Quantum bond vibrations in a C₁₉H₁₃⁻ skeleton with one five-membered ring, two six-membered rings and one eight-membered ring

In a Su–Schrieffer–Heeger model without Coulomb terms, 20 π electrons in all, each of spin ½, move on 19 carbon atoms, bonded along 1–2–3–4–5–6–1, 3–12–13–14–15–11–12, 4–7–8–9–10–11, 9–19–18–17–16–10. The one-electron matrix h has −t on each of the 22 bonds, and each t is the coordinate of its own untruncated oscillator, with the potential (t − 1)²/κ and the quantum ω. In units of an unstrained bond's hopping, κ = 1 and ω = 0.2. Enclose the ground energy E, counted from the free oscillators' zero-point energy.

Bounds are rounded outwards (lower ones down, upper ones up), and both terms of a bond's energy are rounded so as to lower it. The tables' gaps come from the printed numbers.

At t = 1, det(x + h) = (x³ + x² − 2x − 1)(x³ − 2x² − 2x + 2)(x⁶ + x⁵ − 7x⁴ − 5x³ + 11x² + 4x − 4)(x⁷ − 8x⁵ + x⁴ + 19x³ − 4x² − 13x + 3). The occupied Hückel levels are −2.481, −2.139, −1.971, −1.504, −1.247, −1.155, −1.118, −0.689, −0.533, −0.232, which give −26.138. A Lewis structure that doubles 1–6, 3–12, 4–5, 7–8, 9–19, 10–16, 11–15, 13–14, 17–18, at t = 2, gives E ≤ −9·3 = −27.

At any geometry the electrons' energy is at least −tr|X| + μ, with X = h − μ, and tr|X| ≤ tr(A + XA⁻¹X)/2 for every matrix A > 0. That is quadratic in the t's, so H lies above a set of softened harmonic oscillators. For μ = 0 and a diagonal A, each atom adds −A/2. A bond gains −ct², with c the mean of 1/A on its two atoms, and its ground energy is −c/(1 − κc) + (ω/2)(√(1 − κc) − 1).
A = 2.5, as in McClelland's bound, gives E ≥ −19·1.25 − 22(0.6667 + 0.0226) = −38.9146. Better, take A = 2.4 on the 13 atoms with two bonds and 2.8 on the six atoms with three bonds:
nine bonds of type 2–2: c = 5/12, 1 − κc = 7/12, energy −0.7143 − 0.0237
eight bonds of type 2–3: c = 65/168, 1 − κc = 103/168, energy −0.6311 − 0.0217
five bonds of type 3–3: c = 5/14, 1 − κc = 9/14, energy −0.5556 − 0.0199
So E ≥ −(13·2.4 + 6·2.8)/2 − 9·0.738 − 8·0.6528 − 5·0.5755 = −38.7419.

From above, relaxing the bonds to t = 1 + κp, with p the bond order, moves the levels to −3.85, −3.42, −3.19, −2.47, −1.94, −1.84, −1.78, −1.22, −0.90, −0.57, at an elastic cost of 8.140. From the unrounded levels, that determinant gives E ≤ −34.211, and mixing in states with one phonon and one electron–hole pair gives E ≤ −34.375 (40 ms). The unrounded levels' HOMO–LUMO gap goes from 0.677 to 1.522. The tables give upper minus lower bound relative to the upper bound's gain over Hückel, here 8.237. The choice A = |X|, with μ at the Fermi level, makes the inequality exact at one geometry. At the relaxed one its diagonal is 2.20, 2.17, 2.41, 2.43, 2.16, 2.20, 2.12, 2.12, 2.43, 2.41, 2.37, 2.37, 2.12, 2.17, 2.12, 2.17, 2.20, 2.20, 2.16. The first two rows are worked above, and each later bound is a separate certificate with a full matrix A.
A | E ≥ | gap
a number | −38.9146 | 55%
by number of bonds | −38.7419 | 53%
|X| with every t ≈ 1.59 | no bound: the oscillators are unstable | undefined
|X| at the relaxed geometry | −34.977 | 7.3%
optimized (50 ms) | −34.954 | 7.0%

At the relaxed geometry the comparison potential touches the true one and is convex, so for classical nuclei that geometry is the global minimum (to 10⁻⁶ in energy). The optimized A leaves frequencies of 0.51 to 0.80 times ω. Against the determinant it loses 0.743, 2.7% of that in the potential's minimum and 97.3% in zero-point energy, while the phonon admixture gains 0.164. Uncertified:
bonds | Hückel p | relaxed t | mean t in the lower bound
1–2, 16–17 | 0.66 | 1.66 | 1.66
1–6, 17–18 | 0.66 | 1.66 | 1.63
2–3, 10–16 | 0.63 | 1.64 | 1.62
3–4, 9–10 | 0.55 | 1.59 | 1.55
3–12, 10–11 | 0.39 | 1.32 | 1.35
4–5, 9–19 | 0.62 | 1.64 | 1.61
4–7, 8–9 | 0.43 | 1.33 | 1.37
5–6, 18–19 | 0.67 | 1.66 | 1.66
7–8 | 0.82 | 1.89 | 1.84
11–12 | 0.54 | 1.57 | 1.54
11–15, 12–13 | 0.61 | 1.63 | 1.61
13–14, 14–15 | 0.65 | 1.65 | 1.64

one change | range of relaxed t | E ≥, relaxed A | E ≥, optimized A | E ≤ | gap
ω = 0.03 | as above | −34.327 | −34.326 | −34.238 | 1.1%
ω = 0.3 | as above | −35.359 | −35.311 | −34.447 | 10%
ω = 0.5 | as above | −36.123 | −36.000 | −34.574 | 17%
ω = 1 | as above | −38.035 | −37.616 | −34.832 | 32%
κ = 0.1 | 1.04 to 1.08 | −27.044 | −27.043 | −26.964 | 9.6%
κ = 0.2 | 1.07 to 1.17 | −27.943 | −27.940 | −27.789 | 9.1%
κ = 0.3 | 1.11 to 1.25 | −28.835 | −28.830 | −28.613 | 8.8%
κ = 1.2 | 1.38 to 2.08 | −36.712 | −36.685 | −36.023 | 6.7%
κ = 1.5 | 1.44 to 2.37 | −39.310 | −39.274 | −38.499 | 6.3%